The equation of state of the extended Hubbard model on the triangular tube

Spin-½ electrons move on an infinite one-dimensional lattice with sites A, B and C in each cell. Each cell's bonds, with the far end's cell offset in brackets, are of two types:
  α (legs): A–A(1), B–B(1), C–C(1), with t = 1, V = 1
  β (rungs): A–B, A–C, B–C, with t = 0.5, V = 0.5
Each site has four bonds.

  H = Σ_bonds [−t T_ij + V n_i n_j] + Σ_sites U d_i,

with T_ij = Σ_σ (c†_iσ c_jσ + h.c.), n_i = n_i↑ + n_i↓ and d_i = n_i↑ n_i↓. Here U = 4. Let e(n) be the ground-state energy per site at n electrons per site. What do bounds on it prove about the chemical potential, the charge gap at n = 5/3 and phase separation?

Bounds are rounded outwards (lower ones down, upper ones up), the lines' intercepts down and trial values Φ up; a tiny safety margin can shift even round values. Percentages come from the printed numbers.

Lower bounds come from Anderson's argument. In a symmetry-averaged state equivalent terms have equal means, so one cell of H − μ Σ n_i has the same mean as any cluster operator h with the same total coefficient for each type of term. That mean is at least the lowest level of h over all particle numbers. All sites are equivalent. The coefficients are optimized on the sites A0 B0 C0 A1, and then on A0 B0 C0 A1 B1 C1 A2 B2, there with T_ij and S_i·S_j allowed on further pairs (S_i the spin at i), in 10 s a point. Sites are named by position, so B1 is site B of cell 1. Upper bounds are from matrix-product states of bond dimension up to 56. The gap between the two is given relative to the energy that the upper bound gains over uncorrelated sites, filled at random so as to minimize just the on-site terms.

At n = 5/3, with sites numbered from 1 as listed, the coefficients on four sites, at μ = 12.1, round to
  h = −3 T_14 − (T_12 + T_13)/2 − 0.5 T_23 + 0.29 d_1 + 10.08(d_2 + d_3)/2 + 1.63 d_4 + 3 n_1 n_4 + 1.2(n_1 n_2 + n_1 n_3)/2 + 0.3 n_2 n_3 − 11.78 n_1 − 14.07(n_2 + n_3)/2 − 10.45 n_4.
With 0, 1, 2, … electrons the lowest levels are about 0.00, −14.23, −26.90, −33.58, −39.29, −41.80, −42.907, −42.905, −42.60. The proved minimum gives e ≥ [−42.9066 + 12.1 × 5]/3 ≥ 5.864. A separate certificate, not shown, has less rounded coefficients, and its own minimum over all particle numbers gives 5.865.

The table's other lower bounds, including all those on 8 sites, come from separate certificates that are not shown. Unless stated otherwise, what follows uses the better lower bound in each row. Each certificate holds at every density, as a line of slope μ below e(n).
n | lower bound, 4 sites | lower bound, 8 sites | upper bound | uncorrelated sites | gap | the better bound's line
1/6 | −0.501 | −0.475 | −0.431 | 0.042 | 9.3% | −0.077 − 2.392n
1/3 | −0.905 | −0.729 | −0.593 | 0.167 | 18% | −0.544 − 0.557n
1/2 | −1.134 | −0.735 | −0.534 | 0.375 | 22% | −1.044 + 0.617n
2/3 | −1.009 | −0.555 | −0.275 | 0.667 | 30% | −1.725 + 1.754n
5/6 | −0.680 | −0.143 | 0.199 | 1.042 | 41% | −2.818 + 3.209n
1 | −0.155 | 0.556 | 0.825 | 1.500 | 40% | −4.516 + 5.072n
4/3 | 2.386 | 2.780 | 3.036 | 4.000 | 27% | −7.972 + 8.064n
5/3 | 5.865 | 5.963 | 6.078 | 6.833 | 15% | −12.744 + 11.224n
11/6 | 7.916 | 7.924 | 7.958 | 8.375 | 8.2% | −14.663 + 12.32n
Exactly, e(0) = 0 and e(2) = 10.

Since e is convex, its slopes on either side of n lie between those of any chords to a lower and a higher density. The best chords give:
  n = 1/6: μ ≥ (−0.475 − 0)/(1/6) ≥ −2.85 and μ ≤ (−0.593 + 0.475)/(1/6) ≤ −0.70
  n = 1/3: μ ≥ (−0.729 + 0.431)/(1/6) ≥ −1.79 and μ ≤ (−0.534 + 0.729)/(1/6) ≤ 1.17
  n = 1/2: μ ≥ (−0.735 + 0.593)/(1/6) ≥ −0.86 and μ ≤ (−0.275 + 0.735)/(1/6) ≤ 2.76
  n = 2/3: μ ≥ (−0.555 + 0.593)/(1/3) ≥ 0.11 and μ ≤ (0.825 + 0.555)/(1/3) ≤ 4.14
  n = 5/6: μ ≥ (−0.143 + 0.534)/(1/3) ≥ 1.17 and μ ≤ (0.825 + 0.143)/(1/6) ≤ 5.81
  n = 1: μ ≥ (0.556 + 0.275)/(1/3) ≥ 2.49 and μ ≤ (3.036 − 0.556)/(1/3) ≤ 7.44
  n = 4/3: μ ≥ (2.780 − 0.825)/(1/3) ≥ 5.86 and μ ≤ (6.078 − 2.780)/(1/3) ≤ 9.90
  n = 5/3: μ ≥ (5.963 − 3.036)/(1/3) ≥ 8.78 and μ ≤ (7.958 − 5.963)/(1/6) ≤ 11.97
  n = 11/6: μ ≥ (7.924 − 6.078)/(1/6) ≥ 11.07 and μ ≤ (10 − 7.924)/(1/6) ≤ 12.46
The charge gap at n = 5/3, the jump of the slope, is at most 11.97 − 8.78 = 3.19. Chords cannot show that it is positive.

If two densities coexist, e is linear between them. That rules out these pairs, and any that enclose them:
  0 and 1/3: mixed with weights 1/2 and 1/2, they have energy at least −0.365, but e(1/6) ≤ −0.431;
  1/6 and 2/3: mixed with weights 2/3 and 1/3, they have energy at least −0.502, but e(1/3) ≤ −0.593;
  1/3 and 5/6: mixed with weights 2/3 and 1/3, they have energy at least −0.5337, but e(1/2) ≤ −0.534;
  5/6 and 4/3: mixed with weights 2/3 and 1/3, they have energy at least 0.831, but e(1) ≤ 0.825;
  1 and 5/3: mixed with weights 1/2 and 1/2, they have energy at least 3.259, but e(4/3) ≤ 3.036;
  4/3 and 11/6: mixed with weights 1/3 and 2/3, they have energy at least 6.209, but e(5/3) ≤ 6.078;
  5/3 and 2: mixed with weights 1/2 and 1/2, they have energy at least 7.981, but e(11/6) ≤ 7.958.

At a given μ the density minimizes e − μn. A line a + sn and a trial value Φ of e − μn then require a + (s − μ)n ≤ Φ.
  At μ = 0.5 the state with n = 1/2 reaches −0.784, so n ≥ (−0.784 + 0.077)/(−2.392 − 0.5) ≥ 0.24 and n ≤ (−0.784 + 1.725)/(1.754 − 0.5) ≤ 0.76.
  At μ = 3.5 the state with n = 5/6 reaches −2.717, so n ≥ (−2.717 + 1.044)/(0.617 − 3.5) ≥ 0.58 and n ≤ (−2.717 + 4.516)/(5.072 − 3.5) ≤ 1.15.
  At μ = 6.5 the state with n = 1 reaches −5.675, so n ≥ (−5.675 + 2.818)/(3.209 − 6.5) ≥ 0.86 and n ≤ (−5.675 + 7.972)/(8.064 − 6.5) ≤ 1.47.
  At μ = 9.5 the state with n = 5/3 reaches −9.755, so n ≥ (−9.755 + 7.972)/(8.064 − 9.5) ≥ 1.24 and n ≤ (−9.755 + 12.744)/(11.224 − 9.5) ≤ 1.74.